Building a superpotential for a Navarro–Frenk–White halo, one function at a time

In the continuum in three dimensions, H = −½∇² + V(r) (ħ = 1, unit mass), with V(r) = −0.5 ln(1 + r)/r. Bound the lowest level E with ℓ = 2 and with ℓ = 4 by factorizing H. Errors are relative to the binding energy.

Bounds are rounded outwards (lower ones down, upper ones up). Errors come from the printed numbers, unless stated otherwise.

For ℓ = 2 and any φ(r), let A = d/dr − 3/r + φ. On reduced radial functions H = ½A†A + L, where L = V + ½(φ′ + 6φ/r − φ²), so E ≥ inf L (Barta), as A†A ≥ 0. If the solution of Au = 0 has a finite norm and energy, it gives the upper bound ⟨L⟩. Maximizing inf L is a convex problem. Of 27 candidate terms, each step adds the one that does best and can be rounded and proved in interval arithmetic, with near ties going to the shorter formula. A few of the others, picked by rank, are compared with it, using unrounded and uncertified optima. The tables give each step's bounds, L at a few radii, and the time to round and prove the lower bound. Errors are measured from the middle of the node count's interval.

1. Alone, a constant leaves an error of 3.9%. Using 1/(50 + r) instead would make it 1.8 times as large, and using e^(−0.02r) instead would make it 1.9 times as large. With φ = 0.27, L = 0.81/r − 0.03645 − 0.5 ln(1 + r)/r ≥ −0.0759, tightest at r ≈ 12. Here u = r³ exp(−0.27r).
2. Adding 1/(5 + r) removes 97% of the error. That gain would be 97% as large with e^(−0.1r), 88% with r e^(−0.05r) and under 1% with 1/r. With φ = 0.345 − 1.482/(5 + r), L = 1.035/r − 0.0595125 − 0.5 ln(1 + r)/r − 4.446/(r(5 + r)) + 0.51129/(5 + r) − 0.357162/(5 + r)² ≥ −0.073097, tightest at r ≈ 13. Here u = r³ (5 + r)^(1.482) exp(−0.345r).
3. Adding r e^(−0.1r) removes 84% of the error. That gain would be 99.7% as large with r/√(2500 + r²), 90% with r/(2500 + r²) and 22% with 1/√r. With φ = 0.3516 − 1.49/(5 + r) − 0.001634r e^(−0.1r), L = 1.0548/r − 0.06181128 − 0.5 ln(1 + r)/r − 0.005719e^(−0.1r) + 0.0006562144r e^(−0.1r) − 0.000001334978r²e^(−0.2r) − 4.47/(r(5 + r)) + 0.523884/(5 + r) − 0.00243466r e^(−0.1r)/(5 + r) − 0.36505/(5 + r)² ≥ −0.073032, tightest at r ≈ 7.6 and 16.
4. Adding r/(25 + r²) removes 75% of the error. That gain would be 98% as large with r/√(100 + r²). With φ = 0.3523 − 1.544/(5 + r) − 0.001862r e^(−0.1r) + 0.0455r/(25 + r²), φ′ = 1.544/(5 + r)² + 0.0001862(r − 10)e^(−0.1r) − 0.0455(5 + r)(r − 5)/(25 + r²)² and L ≥ −0.0730227, tightest at r ≈ 11 and 18.
5. Adding 1/(50 + r) removes 35% of the error. That gain would be 68% as large with e^(−0.02r). With φ = 0.374 − 1.424/(5 + r) − 0.00038r e^(−0.1r) + 0.06003r/(25 + r²) − 2.1782/(50 + r), φ′ = 1.424/(5 + r)² + 0.000038(r − 10)e^(−0.1r) − 0.06003(5 + r)(r − 5)/(25 + r²)² + 2.1782/(50 + r)² and L ≥ −0.0730216, tightest at r ≈ 21.

A validated node count gives −0.0730195701 < E < −0.0730195699.
step | lower | error | upper | error | L(4) | L(8.6) | L(13) | L(18) | L(30) | time
1 | −0.0759 | 3.9% | −0.07261 | 0.56% | −0.0351 | −0.0738 | −0.0756 | −0.0732 | −0.0667 | 8 ms
2 | −0.073097 | 0.11% | −0.07301902 | 0.00075% | −0.073042 | −0.073011 | −0.073097 | −0.072987 | −0.072163 | 40 ms
3 | −0.073032 | 0.017% | −0.073019524 | 0.000063% | −0.072564 | −0.073030 | −0.073029 | −0.073030 | −0.072883 | 80 ms
4 | −0.0730227 | 0.0043% | −0.0730195645 | 7.5×10⁻⁶% | −0.0729927 | −0.0730211 | −0.0730218 | −0.0730226 | −0.0729332 | 0.1 s
5 | −0.0730216 | 0.0028% | −0.0730195657 | 5.9×10⁻⁶% | −0.0729732 | −0.0730198 | −0.0730215 | −0.0730214 | −0.0730146 | 0.3 s

Refitting without one term multiplies the final unrounded error by 16 (a constant), 140 (1/(5 + r)), 2.4 (r e^(−0.1r)), 3.7 (r/(25 + r²)) and 1.6 (1/(50 + r)). At step 5 the dual optimum (uncertified), the lowest-energy distribution that these terms can't rule out, puts probabilities 0.098, 0.695 and 0.207 at r ≈ 5.57, 11.8 and 21.4. Its ⟨r⟩ ≈ 13.2 and ⟨V⟩ ≈ −0.107 compare with the true 13.2 and −0.107.

For ℓ = 4, L = V + ½(φ′ + 10φ/r − φ²).

1. Alone, a constant leaves an error of 2.1%. Using 1/(100 + r) instead would make it 2.0 times as large, and using e^(−0.01r) instead would make it 2.2 times as large. With φ = 0.22, L = 1.1/r − 0.0242 − 0.5 ln(1 + r)/r ≥ −0.04547, tightest at r ≈ 22. Here u = r⁵ exp(−0.22r).
2. Adding e^(−0.05r) removes 96% of the error. That gain would be 99% as large with r e^(−0.02r). With φ = 0.253 − 0.1138e^(−0.05r), L = 1.265/r − 0.0320045 − 0.5 ln(1 + r)/r − 0.569e^(−0.05r)/r + 0.0316364e^(−0.05r) − 0.00647522e^(−0.1r) ≥ −0.044578, tightest at r ≈ 18 and 35. Here u = r⁵ exp(−0.253r − 2.276e^(−0.05r)).
3. Adding e^(−0.2r) removes 70% of the error. That gain would be 95% as large with r/√(25 + r²). With φ = 0.2512 − 0.1078e^(−0.05r) − 0.061e^(−0.2r), L = 1.256/r − 0.03155072 − 0.5 ln(1 + r)/r − 0.539e^(−0.05r)/r + 0.02977436e^(−0.05r) − 0.00581042e^(−0.1r) − 0.305e^(−0.2r)/r + 0.0214232e^(−0.2r) − 0.0065758e^(−0.25r) − 0.0018605e^(−0.4r) ≥ −0.044549, tightest at r ≈ 15 and 28.

A validated node count gives −0.0445367536 < E < −0.0445367535.
step | lower | error | upper | error | L(10) | L(18) | L(24) | L(32) | L(50) | time
1 | −0.04547 | 2.1% | −0.044447 | 0.20% | −0.03409 | −0.04488 | −0.04543 | −0.04446 | −0.04152 | 10 ms
2 | −0.044578 | 0.093% | −0.04453598 | 0.0017% | −0.04310 | −0.044577 | −0.044556 | −0.044573 | −0.044404 | 30 ms
3 | −0.044549 | 0.027% | −0.044536663 | 0.00020% | −0.044418 | −0.044545 | −0.044546 | −0.044542 | −0.044228 | 70 ms

At step 3 the dual optimum (uncertified), the lowest-energy distribution that these terms can't rule out, puts probabilities 0.26 and 0.74 at r ≈ 15.2 and 28.0. Its ⟨r⟩ ≈ 24.7 and ⟨V⟩ ≈ −0.0683 compare with the true 24.9 and −0.0683.

These factorizations alone put the excitation energy between 0.028470 and 0.028485.